Binary alloy on the compressed body-centred tetragonal lattice, with V₁, V₂ and W

The infinite compressed body-centred tetragonal lattice consists of the integer points (x, y, z) with all three coordinates even or all odd, with metric R² = 2x² + 2y² + z². Each site has an occupation n = 0 or 1, and H = Σ V nᵢnⱼ + Σ W nᵢnⱼnₖ, counting each pair once, with couplings labelled by symmetry class. A solute atom has n = 1, and a host atom n = 0. W acts on every image of the triangle (0,0,0), (1,1,1), (0,0,2) (4 per site).

class | R² | example | pairs per site
1 | 4 | (0,0,0) to (0,0,2) | 1
2 | 5 | (0,0,0) to (1,1,1) | 4

Bound the least energy per site E₀ at each concentration θ from 0 to 1, for (V₁, V₂, W) = (6, 5, −1), (4, 2, 1), (4, 1, 1), (4, 4, −1) and (10, −7, 4).

With spatial averages θ = ⟨n⟩, P = ⟨nᵢnⱼ⟩ and T = ⟨nᵢnⱼnₖ⟩, the energy per site is E = V₁P₁ + 4V₂P₂ + 4WT. An inequality that holds in every state of a small cluster can be averaged over all the cluster's symmetry images. That makes it a linear constraint on these moments in any configuration, periodic or not. Below, a, b, c, … are the values on a cluster's sites, in order, and brackets give the classes of their pairs. Coexisting domains of two structures attain the chord between their points (θ, E). Kanamori's method proves a chord to be E₀ by writing E minus the chord as a sum of nonnegative terms.

For (6, 5, −1), E = 6P₁ + 20P₂ − 4T. A search of periodic cells suggests these structures, with moments (θ, P₁, P₂, T):
I: the pure host; (0, 0, 0, 0); E = 0
II: solute atoms only where z ≡ 0 mod 3 (3-site cell, space group I4/mmm); (1/3, 0, 0, 0); E = 0
III: solute atoms only where x ≡ 0 mod 2 (2-site cell, space group P4/mmm); (1/2, 1/2, 0, 0); E = 3
IV: host atoms only where z ≡ 0 mod 3 (3-site cell, space group I4/mmm); (2/3, 1/3, 1/3, 0); E = 26/3
V: the pure solute; (1, 1, 1, 1); E = 22

On the triangle a (0,0,0), b (1,1,1), c (0,0,2) [ac in class 1; abc in T], L₁ = ⟨ac(1−b)⟩ = P₁ − T ≥ 0.
Chord I–II is exact, as E = 4L₁ + 2P₁ + 20P₂ ≥ 0.
On the triangle a (0,0,0), b (1,1,1), c (0,0,2) [ac in class 1; ab, bc in 2; abc in T], L₂ = ⟨(1−a)(1−b)(1−c)⟩ = 1 − 3θ + P₁ + 2P₂ − T ≥ 0.
Chord II–III is exact, as E − (18θ − 6) = 6L₂ + 8P₂ + 2T ≥ 0.
On (0,0,0), (1,1,1) [in class 2], L₃ = ⟨(1−a)(1−b)⟩ = 1 − 2θ + P₂ ≥ 0.
Chord III–IV is exact, as E − (34θ − 14) = 6L₂ + 8L₃ + 2T ≥ 0.
On (0,0,0), (0,0,2) [in class 1], L₄ = ⟨(1−a)(1−b)⟩ = 1 − 2θ + P₁ ≥ 0.
Chord IV–V is exact, as E − (40θ − 18) = 4L₂ + 12L₃ + 2L₄ ≥ 0.

The formation energies E − 22θ are −22/3 (II), −8 (III) and −6 (IV). A linear program at fixed θ also bounds E₀, starting from the range that the one-site moment leaves each term alone (Fréchet's inequalities). The table gives its bound at the θ of II, III and IV as larger clusters are admitted, and the worst gap there, relative to the 3 by which III beats a random arrangement with the same θ, which has E = 6.

θ | 1/3 | 1/2 | 2/3 | gap
each term alone (Fréchet) | −4/3 | −2 | 6 | 167%
plus L on ≤ 3 sites | 0 | 3 | 26/3 | 0

For (4, 2, 1), E = 4P₁ + 8P₂ + 4T. The candidates are:
I: θ = 0, E = 0
II: θ = 1/3, E = 0
IV: θ = 2/3, E = 4
V: θ = 1, E = 16

Chord I–II is exact, as E = 4P₁ + 8P₂ + 4T ≥ 0.
Chord II–IV is exact, as E − (12θ − 4) = 4L₂ + 8T ≥ 0.
On the sites of L₂, ⟨a(1−b)(1−c) + c(1−a)(1−b)⟩ = 2θ − 2P₁ − 2P₂ + 2T, so L₅ = θ − P₁ − P₂ + T ≥ 0.
Chord IV–V is exact, as E − (36θ − 20) = 12L₃ + 8L₄ + 4L₅ ≥ 0.
The formation energies E − 16θ are −16/3 (II) and −20/3 (IV).

For (4, 1, 1), E = 4P₁ + 4P₂ + 4T. The candidates are:
I: θ = 0, E = 0
II: θ = 1/3, E = 0
VI: solute atoms only where x − z ≡ 0 mod 4 (2-site cell, space group C2/m); (1/2, 0, 1/4, 0); E = 1
IV: θ = 2/3, E = 8/3
V: θ = 1, E = 12

Chord I–II is exact, as E = 4P₁ + 4P₂ + 4T ≥ 0.
Chord II–VI is exact, as E − (6θ − 2) = 2L₂ + 2P₁ + 6T ≥ 0.
Chord VI–IV is exact, as E − (10θ − 4) = 2L₂ + 2L₄ + 6T ≥ 0.
Chord IV–V is exact, as E − (28θ − 16) = 8L₃ + 8L₄ + 4L₅ ≥ 0.
The formation energies E − 12θ are −4 (II), −5 (VI) and −16/3 (IV).

For (4, 4, −1), E = 4P₁ + 16P₂ − 4T. The candidates are:
I: θ = 0, E = 0
II: θ = 1/3, E = 0
III: θ = 1/2, E = 2
V: θ = 1, E = 16

Chord I–II is exact, as E = 4L₁ + 16P₂ ≥ 0.
Chord II–III is exact, as E − (12θ − 4) = 4L₂ + 8P₂ ≥ 0.
Chord III–V is exact, as E − (28θ − 12) = 4L₂ + 8L₃ ≥ 0.
The formation energies E − 16θ are −16/3 (II) and −6 (III). At θ = 1/2 the linear program's bound, with Fréchet's inequalities always kept, drops from 2 to 0 without L₂. No other single L matters there.

For (10, −7, 4), E = 10P₁ − 28P₂ + 16T. The candidates are:
I: θ = 0, E = 0
VI: θ = 1/2, E = −7
IV: θ = 2/3, E = −6
V: θ = 1, E = −2

On (0,0,0), (1,1,1), (0,0,2) [ab, bc in class 2; abc in T], L₆ = ⟨b(1−a)(1−c)⟩ = θ − 2P₂ + T ≥ 0.
Chord I–VI is exact, as E + 14θ = 14L₆ + 10P₁ + 2T ≥ 0.
Chord VI–IV is exact, as E − (6θ − 10) = 10L₄ + 14L₆ + 2T ≥ 0.
Chord IV–V is exact, as E − (12θ − 14) = 4L₃ + 10L₄ + 16L₆ ≥ 0.
The formation energies E + 2θ are −6 (VI) and −14/3 (IV). At θ = 1/2 the linear program's bound drops from −7 to −14 without L₆. No other single L matters there.

The searches whose results were kept took 0.7 s.